The Neumann gap of a polyomino of 22 squares

· · A · · · · ·
· B C D · · · ·
· E F G H I J K
L M N O P · · ·
· Q R S T U · ·
· · · · · V · ·

With ∂ψ/∂n = 0 on the boundary of these 22 unit squares, the continuum −∇² has λ₁ = 0. Bound λ₂. How good are the upper bounds from its area and moments?

Bounds are rounded outwards (lower ones down, upper ones up). Widths and ratios come from the printed bounds.

Let m be the mean of ψ on a square. Over adjacent pairs, Σ(m − m′)² ≤ ∫|∇ψ|², and the variance within the squares is at most ∫|∇ψ|²/π². Adding the variances between and within them gives 1/λ₂ ≤ 1/a + 1/π², where a is the gap of the squares' graph Laplacian.

Dropping BE, CF, MN, NO, OP, QR, RS and ST leaves a tree. Join every pair of squares by its path. By Cauchy–Schwarz, 22/a is at most the largest total length of the paths through one link.

link | smaller side | sizes | each side's summed distances to it | total length
GH | HIJKPTUV | 8, 14 | 16, 31 | 8×14 + 14×16 + 8×31 = 584
FG | EFLMNQR | 7, 15 | 12, 36 | 7×15 + 15×12 + 7×36 = 537
HP | PTUV | 4, 18 | 6, 51 | 4×18 + 18×6 + 4×51 = 384
EF | ELMQ | 4, 18 | 5, 54 | 4×18 + 18×5 + 4×54 = 378
DG | ABCD | 4, 18 | 5, 46 | 4×18 + 18×5 + 4×46 = 346
PT | TUV | 3, 19 | 3, 69 | 3×19 + 19×3 + 3×69 = 321
EM | LMQ | 3, 19 | 2, 72 | 3×19 + 19×2 + 3×72 = 311
CD | ABC | 3, 19 | 2, 64 | 3×19 + 19×2 + 3×64 = 287
HI | IJK | 3, 19 | 3, 55 | 3×19 + 19×3 + 3×55 = 279
TU | UV | 2, 20 | 1, 88 | 2×20 + 20×1 + 2×88 = 236
IJ | JK | 2, 20 | 1, 74 | 2×20 + 20×1 + 2×74 = 208
FN | NR | 2, 20 | 1, 60 | 2×20 + 20×1 + 2×60 = 180
GO | OS | 2, 20 | 1, 52 | 2×20 + 20×1 + 2×52 = 164
UV | V | 1, 21 | 0, 108 | 21 + 108 = 129
JK | K | 1, 21 | 0, 94 | 21 + 94 = 115
LM | L | 1, 21 | 0, 92 | 21 + 92 = 113
MQ | Q | 1, 21 | 0, 92 | 21 + 92 = 113
AC | A | 1, 21 | 0, 84 | 21 + 84 = 105
BC | B | 1, 21 | 0, 84 | 21 + 84 = 105
NR | R | 1, 21 | 0, 80 | 21 + 80 = 101
OS | S | 1, 21 | 0, 72 | 21 + 72 = 93

So a ≥ 11/292 and λ₂ ≥ 0.0375. The full Laplacian has the diagonal (1, 2, 4, 2, 3, 4, 4, 3, 2, 2, 1, 1, 4, 4, 4, 3, 2, 3, 3, 3, 2, 1). With 0.155 taken off it, the pivots are 0.845, 1.85, 2.12, 1.37, 2.12, 2.36, 2.19, 2.39, 1.43, 1.14, −0.029, 0.845, 1.99, 2.52, 3.24, 4.23, 1.11, 0.785, 0.521, 1.59, 1.22, 0.022. Only K's is negative, so a > 0.155 and λ₂ ≥ 0.152. From above, try a bilinear ψ with these corner values:

 ·  · −5 −5  ·  ·  ·  ·  ·
 · −5 −5 −4 −3  ·  ·  ·  ·
 · −5 −5 −3  0  8 16 22 24
−6 −6 −5 −3  0  5 16 22 24
−6 −6 −5 −3 −1  0  0  ·  ·
 · −5 −5 −3 −1 −1  0  ·  ·
 ·  ·  ·  ·  · −1 −1  ·  ·

Summed from A to V, ∫|∇ψ|² = (4 + 0 + 16 + 52 + 4 + 24 + 54 + 276 + 564 + 216 + 24 + 0 + 6 + 24 + 40 + 124 + 4 + 24 + 24 + 4 + 4 + 4)/6 = 746/3, ∫ψ² = (814 + 900 + 658 + 250 + 994 + 588 + 108 + 516 + 4836 + 13104 + 19056 + 1296 + 1092 + 588 + 130 + 94 + 994 + 588 + 156 + 22 + 4 + 22)/36 = 23405/18 and ∫ψ = 0. Without its mean, ψ gives λ₂ ≤ 0.192. On triangles of diameter h, Crouzeix–Raviart elements with Liu's correction, and conforming linear ones, give these lower and upper bounds:

h | edges | lower | upper | width/upper | time
1 | 147 | 0.163 | 0.190 | 14% | 10 ms
1/2 | 558 | 0.170 | 0.181 | 6.1% | 30 ms
1/4 | 2172 | 0.1735 | 0.1776 | 2.3% | 60 ms
1/8 | 8568 | 0.1747 | 0.1763 | 0.91% | 0.5 s (also bounding λ₃ to λ₆)

From the picture's lower left corner, the centroid is (7/2, 32/11), the variances of x and y are 431/132 and 580/363, and their covariance is −3/11. So 4x − y, less its mean, gives λ₂ ≤ 0.304, which is 1.7 times the table's 0.1763. The disc of equal area (Szegő–Weinberger) gives 1.8412²π/22 ≤ 0.485, or 2.8 times.